Bounds on the magnetization curve of the spin-1 Heisenberg antiferromagnet on the honeycomb lattice with third-neighbour bonds, J = (1, 1/2)

Spins 1 sit on the infinite honeycomb lattice with third-neighbour bonds. Its 2D cell has two sites (A1, A2), and A2(−1,0) is A2 shifted by (−1,0) cells. Each cell's six bonds form two symmetry classes:
class 1, J₁ = 1: A1–A2, A1–A2(−1,0), A1–A2(0,−1) (first neighbours, making a connected net)
class 2, J₂ = 1/2: A1–A2(1,−1), A1–A2(−1,1), A1–A2(−1,−1) (third neighbours, making separate nets)
H = Σ J Sᵢ·Sⱼ − h Σ Sᶻᵢ counts each bond once, with ħ = 1. Bound the ground-state energy per site e at every h ≥ 0, and the field h* at which all spins become polarized.

Decimal bounds and ranges are rounded outwards (lower ends down, upper ends up). Gaps come from the rounded bounds.

Let c₁, c₂ be the mean of ⟨S·S⟩ over each class, and m that of ⟨Sᶻ⟩. Then e = (3/2)c₁ + (3/4)c₂ − hm. A piece with total spin T has Tᶻ ≤ T, so any rising line under its levels, plotted against T, is an operator inequality in Tᶻ. Averaged over the piece's symmetry copies, it holds for these means in any state. S₁, S₂, … are a piece's spins as listed, and a sum of spins shares its letter with its quantum number.

The bond A1–A2 has levels −2, −1, 1 at T = 0, 1, 2, so c₁ ≥ max[−2, 2m − 2, 4m − 3].
The bond A1–A2(1,−1) likewise gives c₂ ≥ max[−2, 2m − 2, 4m − 3].
(a) On the square {A1, A1(1,0), A2, A2(0,−1)} (opposite corners first), K = S₁+S₂, L = S₃+S₄ and T = K+L give K·L = (1/2)T(T+1) − (1/2)L(L+1) − (1/2)K(K+1). Its lowest level for each T is −6, −5, −3, 0, 4 at T = 0, 1, 2, 3, 4, and Tᶻ averages to 4m. So
  3c₁ + c₂ ≥ max[−6, 4m − 6, 8m − 7, 12m − 9, 16m − 12].
(b) On the six-arm star {A1, A2, A2(−1,0), A2(0,−1), A2(1,−1), A2(−1,1), A2(−1,−1)}, K = S₂+…+S₇ and T = S₁+K give S₁·K = (1/2)T(T+1) − (1/2)K(K+1) − 1. Its lowest level for each T is −2, −3, −4, −5, −6, −7, −1, 6 at T = 0, 1, 2, 3, 4, 5, 6, 7, and Tᶻ averages to 7m. So
  3c₁ + 3c₂ ≥ max[−7, 42m − 37, 49m − 43].
(c) On the four-arm star {A1, A2, A2(−1,0), A2(0,−1), A2(1,−1)}, K = S₂+S₃+S₄+S₅ and T = S₁+K give S₁·K = (1/2)T(T+1) − (1/2)K(K+1) − 1. Its lowest level for each T is −2, −3, −4, −5, −1, 4 at T = 0, 1, 2, 3, 4, 5, and Tᶻ averages to 5m. So
  3c₁ + c₂ ≥ max[−5, 20m − 17, 25m − 21].

Minimizing e under these, with c₁ ≤ 1, c₂ ≤ 1 and |m| ≤ 1, gives a broken line:
h | optimal c₁, c₂ | optimal m | e ≥
0 to 3 | −4/3, −1 | 1/4 | −11/4 − (1/4)h
3 to 9/2 | −1, −4/3 | 1/3 | −5/2 − (1/3)h
9/2 to 7 | −2/3, −1 | 1/2 | −7/4 − (1/2)h
7 to 9 | 0, 0 | 3/4 | −(3/4)h
above 9 | 1, 1 | 1 | 9/4 − h
As e is concave in h, and its slope is at least −1, only the corners need proof, each by a positive combination of the inequalities:
  h = 0: e = (3/8)(c₁ + c₂) + (3/8)(3c₁ + c₂) ≥ −7/8 − 15/8 = −11/4
  h = 3: e = (3/8)(3c₁ + c₂ − 8m) + (3/8)(c₁ + c₂) ≥ −21/8 − 7/8 = −7/2
  h = 9/2: e = (1/4)(c₂ − 2m) + (1/2)(3c₁ + c₂ − 8m) ≥ −1/2 − 7/2 = −4
  h = 7: e = (1/4)(c₂ − 4m) + (1/2)(3c₁ + c₂ − 12m) ≥ −3/4 − 9/2 = −21/4
  h = 9: e = (3/2)(c₁ − 4m) + (3/4)(c₂ − 4m) ≥ −9/2 − 9/4 = −27/4

Trial states give upper bounds. In the cone state the spins have azimuth 0° at A1, 180° at A2 in every cell, and one polar angle θ. So e ≤ −(9/4) sin²θ + (9/4) cos²θ − h cos θ, which is least at cos θ = (1/9)h, up to 1.
State 1 has A1 down and the rest up: c₁ = −1, c₂ = −1 and m = 0, so e ≤ −9/4.
State 2 has all spins up: c₁ = 1, c₂ = 1 and m = 1, so e ≤ 9/4 − h.

The pieces are added one at a time below. Gaps are relative to 2.250, the size of the trial energy at h = 0. The last column is what the inequalities allow once e is at most the trial energy, before that is rounded.
h | e ≥ from bonds | with (a) | with (b) | with (c) | e ≤ | gap | m over its saturated value
0 | −4.500 | −3.500 | −3.125 | −2.750 | −2.250 (state 1) | 22% | ≤ 0.39
2 | −4.500 | −3.500 | −3.250 | −3.250 | −2.472 (cone) | 35% | ≤ 0.56
4 | −4.500 | −3.875 | −3.834 | −3.834 | −3.138 (cone) | 31% | 0.09 to 0.71
6 | −5.250 | −4.750 | −4.750 | −4.750 | −4.250 (cone) | 22% | 0.25 to 0.84
8 | −6.250 | −6.000 | −6.000 | −6.000 | −5.805 (cone) | 8.7% | 0.55 to 0.95

Above h = 9 the lower bound equals the polarized state's energy, so h* ≤ 9. The cone is lower than that state up to h = 9. So h* = 9 exactly.